Effective mass along ∇z from the ground state's density, in a hexagonal lattice with space group P3̄

In the infinite continuum, H = −∇² + (∇²√ρ)/√ρ has ground state √ρ, where

ρ = 1 + 0.15 C₁ + 0.1 C₂
C₁ = cos(x + z) + cos(y − z) + cos(x − y − z)
C₂ = cos(2x − y + z) + cos(x − 2y − z) + cos(x + y − z)

The coordinates are the phases of the reciprocal basis vectors, in which ∇² = ∂x² + ∂x∂y + ∂y² + 0.5∂z². For small k along ∇z the lowest band is φ|k|². Bound φ = m/m*, which is also a mean-field condensate's superfluid fraction at this density.

Bounds are rounded outwards (lower ones down, upper ones up). Percentages come from the printed numbers.

For periodic u, the state √ρ exp(iκ(z + u)) has energy κ²J, where J = ⟨ρ|∇(z + u)|²⟩ is a mean over the cell. The best u is exact to order κ², so φ = min J/0.5. Term by term, 0.25 ≤ ρ ≤ 1.75, so φ ≥ 0.25. By Cauchy–Schwarz, any conserved current also gives a lower bound. A uniform one gives φ ≥ 1/⟨1/ρ⟩ ≥ 0.94, and straight streamlines (Leggett) the mean of each line's harmonic mean, φ ≥ 0.94. At fixed z, ρ averages to 1, so no u(z) improves on φ ≤ 1.

Any u has a residual r = ∇·ρ∇(z + u), and correcting it would lower J by exactly ⟨r (−∇·ρ∇)⁻¹ r⟩. Replacing ρ there by its extremes puts the minimum between J − R/0.25 and J − R/1.75, where R = ⟨r (−∇²)⁻¹ r⟩. These twelve waves are needed, with −∇²f = tf:

wave | t | mean square
f₁ = sin(x + z) − sin(y − z) − sin(x − y − z) | 1.5 | 3/2
f₂ = sin(2x − y + z) − sin(x − 2y − z) − sin(x + y − z) | 3.5 | 3/2
f₃ = sin x − sin y − sin(x − y) | 1 | 3/2
f₄ = sin(x + 2z) − sin(y − 2z) − sin(x − y − 2z) | 3 | 3/2
f₅ = sin(x − 2z) − sin(y + 2z) − sin(x − y + 2z) | 3 | 3/2
f₆ = sin 2x − sin 2y − sin(2x − 2y) | 4 | 3/2
f₇ = sin(2x − y − 2z) − sin(x − 2y + 2z) − sin(x + y + 2z) | 5 | 3/2
f₈ = sin(2x + 2z) − sin(2y − 2z) − sin(2x − 2y − 2z) | 6 | 3/2
f₉ = sin(2x − 2z) − sin(2y + 2z) − sin(2x − 2y + 2z) | 6 | 3/2
f₁₀ = sin(3x − 2y) − sin(2x + y) − sin(x − 3y) | 7 | 3/2
f₁₁ = sin(3x − y + 2z) − sin(2x − 3y − 2z) − sin(x + 2y − 2z) | 9 | 3/2
f₁₂ = sin(4x − 2y + 2z) − sin(2x − 4y − 2z) − sin(2x + 2y − 2z) | 14 | 3/2

∇z·∇C₁ = −0.5 f₁ and ∇z·∇C₂ = −0.5 f₂. So u = 0 has r = −0.075 f₁ − 0.05 f₂ and R = 0.075²×(3/2)/1.5 + 0.05²×(3/2)/3.5 ≈ 0.006696, giving 0.946 ≤ φ ≤ 0.993. Next vary u in f₁ and f₂.

−∇·(C₁∇f₁) = −(3/2) f₅ + (3/2) f₈
−∇·(C₂∇f₁) = −(1/4) f₃ + (1/4) f₄ − (1/2) f₆ − f₉ − (5/4) f₁₀ + (7/4) f₁₁
−∇·(C₁∇f₂) = −(3/4) f₃ + (5/4) f₄ + (3/2) f₆ − 2 f₉ + (9/4) f₁₀ + (11/4) f₁₁
−∇·(C₂∇f₂) = −(5/2) f₇ + (7/2) f₁₂

With coefficients c₁ and c₂, J = 0.5 + 0.225 c₁ + 0.15 c₂ + 2.25 c₁² + 5.25 c₂². Near its minimum, u = −0.05 f₁ − 0.014 f₂ has J ≈ 0.493304 and
r = −0.001 f₂ − 0.002825 f₃ + 0.003875 f₄ − 0.01125 f₅ + 0.00065 f₆ − 0.0035 f₇ + 0.01125 f₈ − 0.0092 f₉ − 0.001525 f₁₀ + 0.014525 f₁₁ + 0.0049 f₁₂.
Then R ≈ 0.000178 (its largest parts being 36% from f₅, 20% from f₁₁ and 18% from f₈), so 0.9851 ≤ φ ≤ 0.9865. The best u has the symmetry of ∇z·∇ρ, and all such waves up to a cutoff give:

symmetrized waves in u | J/0.5 ≤ | φ ≥ | φ ≤ | width/(1 − φ) | time
10 with t ≤ 3.5 | 0.98644 | 0.98562 | 0.98633 | 5.1% | 1 ms
22 with t ≤ 7 | 0.98632 | 0.98595 | 0.98627 | 2.3% | 1 ms
51 with t ≤ 12 | 0.986223 | 0.986181 | 0.986217 | 0.26% | 1 ms
120 with t ≤ 21 | 0.9862109 | 0.9862077 | 0.9862104 | 0.020% | 3 ms
271 with t ≤ 37.5 | 0.98620985 | 0.98620975 | 0.98620984 | 0.00065% | 9 ms

So 1.01398298 ≤ m*/m ≤ 1.01398309. Second order in ρ − 1 gives 1 − 0.006696/0.5, which is provably too high, by about 2.9% of 1 − φ. Along ∇x, φ lies in [0.9816, 0.9817], so that direction is heavier.

Changing the modulation gives:

ρ | second order | certified φ
1 + 0.075 C₁ + 0.05 C₂ | 0.9967 | [0.9966, 0.9967]
1 + 0.1 C₂ | 0.9979 | [0.9978, 0.9979]
1 + 0.15 C₁ | 0.9888 | [0.9885, 0.9886]